The best order of 7 unequal ions in a linear harmonic trap

7 classical particles move on the x axis: 1 of kind A (charge q = 1, trap energy 0.5x²), 3 of kind B (charge q = 2, trap energy x²), 2 of kind C (charge q = 4, trap energy 0.5x²) and 1 of kind D (charge q = 4, trap energy 2x²). A pair at distance r adds qq′/r. Find the order in the ground state, and enclose its energy E₀.

Bounds, including the cost of other orders, are rounded outwards (lower ones down, upper ones up), and the closest rival's energy down and its slack up. Percentages come from the printed bounds.

Clusters first. Write each trap energy as kx²/2. The k total 13, so Lagrange's identity bounds the trap energy below by Σ_pairs kk′r²/26, and each pair can be minimized alone.
pair | number | energy | best r | minimum
AB | 3 | (1/13)r² + 2/r | 2.351 | 1.2759
AC | 2 | (1/26)r² + 4/r | 3.733 | 1.6075
AD | 1 | (2/13)r² + 4/r | 2.351 | 2.5517
BB | 3 | (2/13)r² + 4/r | 2.351 | 2.5517
BC | 6 | (1/13)r² + 8/r | 3.733 | 3.2150
BD | 3 | (4/13)r² + 8/r | 2.351 | 5.1035
CC | 1 | (1/26)r² + 16/r | 5.925 | 4.0506
CD | 2 | (2/13)r² + 16/r | 3.733 | 6.4300
So E₀ ≥ 68.76. The sum of a triple's three such pair energies has the minimum (certified as below) ABB 5.607 (×3), ABC 6.401 (×6), ADB 9.557 (×3), CAC 7.360 (×1), ADC 10.957 (×2), BBB 8.541 (×1), BBC 9.496 (×6), BDB 13.910 (×3), CBC 10.616 (×3), BDC 15.411 (×6), CDC 17.082 (×1). Each pair lies in 5 triples, and dividing the total by 5 gives E₀ ≥ 72.36. The 35 clusters of 4, divided by 10, give 75.42. The 21 clusters of 5, divided by 10, give 77.83.

In a fixed order each pair energy is convex in x′ − x, so it lies above its tangent at trial positions, a constant force qq′/r². The particles then decouple. With G the net force on one from the others, minimizing kx²/2 − Gx gives E ≥ E_trial − Σ (kx − G)²/(2k) for that whole order. Take CABDBBC at −4.14, −2.36, −1.45, −0.21, 1.01, 2.04, 4.12. For each later particle, a row gives the distance, the pair energy and the force on that particle.
C₁ | 1.78, 2.24719, 1.2625 | 2.69, 2.97398, 1.1056 | 3.93, 4.07125, 1.0359 | 5.15, 1.5534, 0.3016 | 6.18, 1.2945, 0.2095 | 8.26, 1.93705, 0.2345
A₂ | 0.91, 2.1978, 2.4152 | 2.15, 1.86047, 0.8653 | 3.37, 0.59347, 0.1761 | 4.4, 0.45455, 0.1033 | 6.48, 0.61728, 0.0953
B₃ | 1.24, 6.45161, 5.2029 | 2.46, 1.62602, 0.661 | 3.49, 1.14613, 0.3284 | 5.57, 1.43627, 0.2579
D₄ | 1.22, 6.55738, 5.3749 | 2.25, 3.55556, 1.5802 | 4.33, 3.69515, 0.8534
B₅ | 1.03, 3.8835, 3.7704 | 3.11, 2.57235, 0.8271
B₆ | 2.08, 3.84615, 1.8491
particle | G | kx | slack
C₁ | −4.1496 | −4.14 | 4.6×10⁻⁵
A₂ | −2.3927 | −2.36 | 0.00053
B₃ | −2.9294 | −2.9 | 0.00022
D₄ | −0.7044 | −0.84 | 0.0023
B₅ | 1.9161 | 2.02 | 0.0027
B₆ | 4.1427 | 4.08 | 0.00098
C₇ | 4.1173 | 4.12 | 3.6×10⁻⁶
The rows' pair energies sum to 14.07737 + 5.72357 + 10.66003 + 13.80809 + 6.45585 + 3.84615, and the trap adds 27.21420. The minimum for CABDBBC is therefore in [81.7784, 81.7853].

trial for CABDBBC | lower | upper | gap/E₀
equal spacing 1.4 from −4.3, matched to the equilibrium | 67 | 85 | 22%
equilibrium rounded to 0.1 | 81.53 | 81.83 | 0.37%
equilibrium rounded to 0.01 | 81.7784 | 81.7853 | 0.0084%
equilibrium rounded to 0.001 | 81.784561 | 81.784583 | 2.7×10⁻⁵%
Measured from the final upper bound, the cluster bounds leave 16%, 12%, 7.8% and 4.8%.

The closest rival, CABBDBC, taken at −4.17, −2.4, −1.51, −0.54, 0.65, 1.98, 4.1, has the unbalanced forces 0.021, −0.055, 0.127, −0.134, 0.016, 0.057, −0.021, so it can't go below its energy less its slack, 81.908 − 0.012 = 81.896. Certifying all 210 orders (up to reflection) at their equilibria, in interval arithmetic, took 0.4 s. The table has the lowest 14 and the highest two.
rank | order | spacings | E, at least
1 | CABDBBC | 1.78, 0.91, 1.25, 1.21, 1.04, 2.08 | 81.784580
2 | CABBDBC | 1.76, 0.90, 0.96, 1.19, 1.33, 2.11 | 81.907
3 | CBADBBC | 2.07, 0.84, 1.03, 1.21, 1.03, 2.08 | 81.992
4 | CADBBBC | 1.83, 1.21, 1.20, 0.93, 1.02, 2.06 | 82.085
5 | CBABDBC | 2.05, 0.81, 0.76, 1.19, 1.33, 2.11 | 82.163
6 | CBBADBC | 2.06, 1.01, 0.76, 0.98, 1.33, 2.11 | 82.194
7 | CABBBDC | 1.75, 0.89, 0.94, 0.92, 1.22, 2.52 | 82.546
8 | CBABBDC | 2.04, 0.81, 0.75, 0.91, 1.22, 2.51 | 82.81
9 | CBBBADC | 2.06, 1.01, 0.91, 0.74, 1.00, 2.50 | 82.82
10 | CBBABDC | 2.05, 1.00, 0.73, 0.73, 1.21, 2.51 | 82.89
11 | ACBDBBC | 1.09, 1.58, 1.26, 1.21, 1.03, 2.08 | 86.86
12 | ACBBDBC | 1.09, 1.55, 0.97, 1.19, 1.33, 2.11 | 86.97
13 | ACDBBBC | 1.10, 1.93, 1.19, 0.93, 1.01, 2.06 | 87.25
14 | ACBBBDC | 1.09, 1.54, 0.95, 0.91, 1.22, 2.51 | 87.61
209 | BABCCBD | 0.80, 0.72, 1.04, 1.39, 1.07, 1.18 | 111.51
210 | BBACCBD | 0.99, 0.69, 0.86, 1.38, 1.07, 1.17 | 111.63
The first equilibrium's energy is at most 81.784581. So 81.784580 ≤ E₀ ≤ 81.784581, and the ground state is CABDBBC. Any inequivalent order costs at least 0.12 more, about 0.15% of E₀.